Orientation of ICN in 3 kV/cm and 5 GW/cm²

Treat ICN as a rigid linear rotor with B = 3.227 GHz. A static field of 3 kV/cm acts on its dipole of 3.82 D, and a nonresonant laser of 5 GW/cm², polarized along that field, acts on its polarizability anisotropy of 4.5 Å³ (B3LYP/def2-TZVPPD). The coupling is 0.5034 GHz per D·kV/cm and 0.3163 GHz per Å³·GW/cm². In units of B, rounded, with constants dropped and nuclear spin ignored,

H = J² − 1.79 cos θ − 2.21 cos²θ,

where θ is the angle between axis and field. The angular momentum J has projection M = 0 on the field. Bound the lowest energy E in this sector, and its ⟨cos θ⟩. All claims are about this model, not about experiment.

Bounds, including derived ones and the tabulated min U and max U, are rounded outwards (lower ones down, upper ones up). Slacks come from the printed numbers.

Put c = cos θ and write the state's θ dependence as f(c). Then H takes f to −(1 − c²)f″ + 2cf′ + (−1.79c − 2.21c²)f. Dropping the derivatives gives E ≥ −4.00, from c = 1. The field-free state f = 1 has ⟨c⟩ = 0 and ⟨c²⟩ = 1/3, so E ≤ −0.7366.

For f = exp(∫W dc) the local energy is

U = −1.79c − 2.21c² + 2cW − (1 − c²)(W′ + W²),

and Barta's inequalities put E between its least and greatest values on [−1, 1]. The least is concave in W, so finding a good polynomial W is a convex problem.

W = 0.9 gives U = −0.81 + 0.01c − 1.4c², with minima −2.220 at c = −1 and −2.200 at c = 1.

W = 0.928 + 0.35c gives U ≈ −1.2112 − 0.5836c − 0.4213c² + 0.6496c³ + 0.1225c⁴, with minima −1.576 at c = −1 and −1.574 at c = 0.72.

W = 1.0333 + 0.364c − 0.1383c² gives U ≈ −1.43171 − 0.19904c + 0.10302c² + 0.29972c³ − 0.17244c⁴ − 0.10068c⁵ + 0.01913c⁶, with minima −1.4820 at c = −1, −1.4819 at c = 0.46 and −1.4820 at c = 1.

In the table, Ritz's upper bound uses a polynomial f of one degree more than W. Degree 25 gives E ≤ −1.46467805, which is 0.728 below the field-free state's energy. Slack is the distance from min U up to that bound, relative to 0.728. The moments are those of the dual optimum, an uncertified distribution on the lowest points of U.

degree of W | min U | slack | max U | Ritz | ⟨c⟩ | ⟨c²⟩ | time
0 | −2.22 | 104% | −0.80 | −1.28 | 0.000 | 1.000 | 30 ms
1 | −1.58 | 16% | −1.08 | −1.448 | 0.503 | 0.574 | 40 ms
2 | −1.482 | 2.4% | −1.35 | −1.46387 | 0.574 | 0.510 | 60 ms
3 | −1.46564 | 0.13% | −1.4581 | −1.464655 | 0.580 | 0.499 | 90 ms
5 | −1.46487 | 0.026% | −1.447 | −1.46467804 | 0.577 | 0.499 | 100 ms
7 | −1.4646821 | 0.00056% | −1.46439 | −1.46467805 | 0.578 | 0.499 | 200 ms

The state of degree 25 has ⟨c⟩ = 0.578 and ⟨c²⟩ = 0.499. Altogether −1.4646821 ≤ E ≤ −1.46467805, or about −4.727 GHz for ICN. Ritz's bound is at least as close as Barta's in every row. The constant W = 1.79/2 would make U flat, and the bound exact, if the cos²θ coupling were W² ≈ 0.801 in place of 2.21.

E is concave in the coupling x = 1.79 of cos θ, with slope −⟨cos θ⟩. Lower bounds on either side (each from its own W), with the Ritz bound at x (rounded up), therefore enclose the slope. W of degree 0 gives E ≥ −2.3 at x = −1.21 and E ≥ −3.6 at 4.79, so (−2.3 + 1.4)/3 ≤ ⟨cos θ⟩ ≤ (−1.4 + 3.6)/3, or −0.3 ≤ ⟨cos θ⟩ ≤ 0.8. W of degree 1 gives E ≥ −1.12 at x = 0.79 and E ≥ −2.11 at 2.79, so (−1.12 + 1.46)/1 ≤ ⟨cos θ⟩ ≤ (−1.46 + 2.11)/1, or 0.34 ≤ ⟨cos θ⟩ ≤ 0.65. W of degree 7 gives E ≥ −1.458911 at x = 1.78 and E ≥ −1.470467 at 1.8, so (−1.458911 + 1.464678)/0.01 ≤ ⟨cos θ⟩ ≤ (−1.464678 + 1.470467)/0.01, or 0.5767 ≤ ⟨cos θ⟩ ≤ 0.5789. The mean dipole of ICN along the field is between 2.2029 and 2.2114 D.

Gaps and ratios use the printed bounds unless stated. Intermediate decimals and uncertified values are each rounded from full precision. The final lower bound is the table's at degree 7.